The first gap of a non-separable three-dimensional optical lattice, without searching the zone

An atom in the infinite continuum has H = −(∂x² + 1.5∂y² + 1.5∂z²) + V, of period 2π in each coordinate, with

V = −0.8 C₁ − C₂ − 0.6 C₃ + 0.4 C₄ + 0.3 C₅ + 0.1 C₆ + 0.1 C₇
C₁ = cos x
C₂ = cos y
C₃ = cos z
C₄ = cos x cos y
C₅ = cos x cos z
C₆ = cos y cos z
C₇ = cos x cos 2y

All quantities are dimensionless, and Eₙ(k) is the nth Bloch level. Bound Δ = min E₂(k) − max E₁(k).

Bounds are rounded outwards (lower ones down, upper ones up). Percentages and bounds on Δ come from the printed numbers.

First compare with separable potentials. For factors in [−1, 1], a product falls short of 1 by at most the sum of their shortfalls, and is at most the mean of their squares. Both bounds are exact at the origin:

−1 + cos x + cos y ≤ C₄ ≤ 1/2 + (1/4) cos 2x + (1/4) cos 2y
−1 + cos x + cos z ≤ C₅ ≤ 1/2 + (1/4) cos 2x + (1/4) cos 2z
−1 + cos y + cos z ≤ C₆ ≤ 1/2 + (1/4) cos 2y + (1/4) cos 2z
−1 + cos x + cos 2y ≤ C₇ ≤ 1/2 + (1/4) cos 2x + (1/4) cos 4y
V ≥ V₋ = −0.9 − 0.5 cos y + 0.1 cos 2y − 0.2 cos z
V ≤ V₊ = 0.45 − 0.8 cos x + 0.2 cos 2x − cos y + 0.125 cos 2y + 0.025 cos 4y − 0.6 cos z + 0.1 cos 2z

Their bands are sums of one-dimensional bands, whose edges are periodic or antiperiodic levels. Leaving out the constants:

axis | V₋: band 1 starts above | V₋: band 2 starts above | V₊: band 1 ends below
x | 0.000 | 0.250 | −0.187
y | −0.077 | 0.592 | −0.178
z | −0.014 | 0.471 | 0.057

So E₁ ≤ 0.45 − 0.187 − 0.178 + 0.057 = 0.142 and, exciting along x, E₂ ≥ −0.9 + 0.25 − 0.077 − 0.014 = −0.741. These bounds overlap, so they don't decide whether there is a gap.

Next put walls at x, y, z = ±π. Every Bloch state is allowed by free (Neumann) walls, and every state within hard (Dirichlet) walls obeys any Bloch condition. So at all k, E₂ is at least the second free level N₂, and E₁ at most the first hard level D₁. The box's states separate by parity. Term by term V ≥ −(0.8×1 + 1×1 + 0.6×1 + 0.4×1 + 0.3×1 + 0.1×1 + 0.1×1) = −3.3, and subdividing the cell proves V ≥ v = −1.51.

The factor cosⁿ(x/2) vanishes on the walls, and has ⟨−∂x²⟩ = n²/(8n − 4) and ⟨cos hx⟩ = n!²/[(n − h)!(n + h)!]. The product with n = 1, 1 and 1 has kinetic energy 1/4 + 3/8 + 3/8, and ⟨C₁⟩ = 1/2, ⟨C₂⟩ = 1/2, ⟨C₃⟩ = 1/2, ⟨C₄⟩ = 1/4, ⟨C₅⟩ = 1/4, ⟨C₆⟩ = 1/4 and ⟨C₇⟩ = 0. So D₁ ≤ 0.000.

N₂ is the least of the second all-even free level and the other parities' lowest ones.

In large bases of sines and cosines, Ritz's method and a Schur complement, with V ≥ −1.51 on the omitted functions, give:

walls | first function | its energy | lowest level | second level
free | 1 | 0 | [−0.515, −0.514] | [0.647, 0.648]
free | sin(z/2) | 0.675 | [0.108, 0.109] | –
free | sin(y/2) | 0.875 | [0.361, 0.362] | –
free | sin(x/2) | 0.65 | [0.06628, 0.06629] | –
free | sin(y/2) sin(z/2) | 1.575 | [1.012, 1.013] | –
free | sin(x/2) sin(z/2) | 1.4 | [0.854, 0.855] | –
free | sin(x/2) sin(y/2) | 1.625 | [1.206, 1.207] | –
free | sin(x/2) sin(y/2) sin(z/2) | 2.4 | [2.026, 2.027] | –
hard | cos(x/2) cos(y/2) cos(z/2) | 0 | [−0.06742, −0.06741] | –

So N₂ ≥ 0.06628, from the sin(x/2) level, D₁ ≤ −0.06741, and Δ ≥ 0.13369. Conversely, E₂ ≤ 0.06629 at k = (1/2, 0, 0) and E₁ ≥ −0.06742 at (1/2, 1/2, 1/2), so Δ ≤ 0.13371. Reflected in the walls, a box's states are Bloch states, and here the walls lose nothing within the precision. Smaller bases, with at least one function for each level, fall short of that upper bound on Δ as follows.

kinetic energy up to | free functions | N₂ ≥ | D₁ ≤ | Δ ≥ | relative shortfall | time
1 | 9 | −0.70 | 0.01 | −0.71 | 631% | 88 ms
2.5 | 23 | 0.00 | 0.01 | −0.01 | 107% | 0.3 s
5 | 53 | 0.0617 | −0.0664 | 0.1281 | 4.2% | 0.1 s
10 | 134 | 0.06626 | −0.06728 | 0.13354 | 0.13% | 0.1 s
20 | 334 | 0.06628 | −0.06741 | 0.13369 | 0.015% | 0.2 s

Moving one pair of walls to 0 and 2π gives N₂ ≥ −0.431 and D₁ ≤ 0.296 for x; N₂ ≥ −0.391 and D₁ ≤ 0.608 for y; N₂ ≥ −0.309 and D₁ ≤ 0.29 for z. Each of these fails to separate the bands.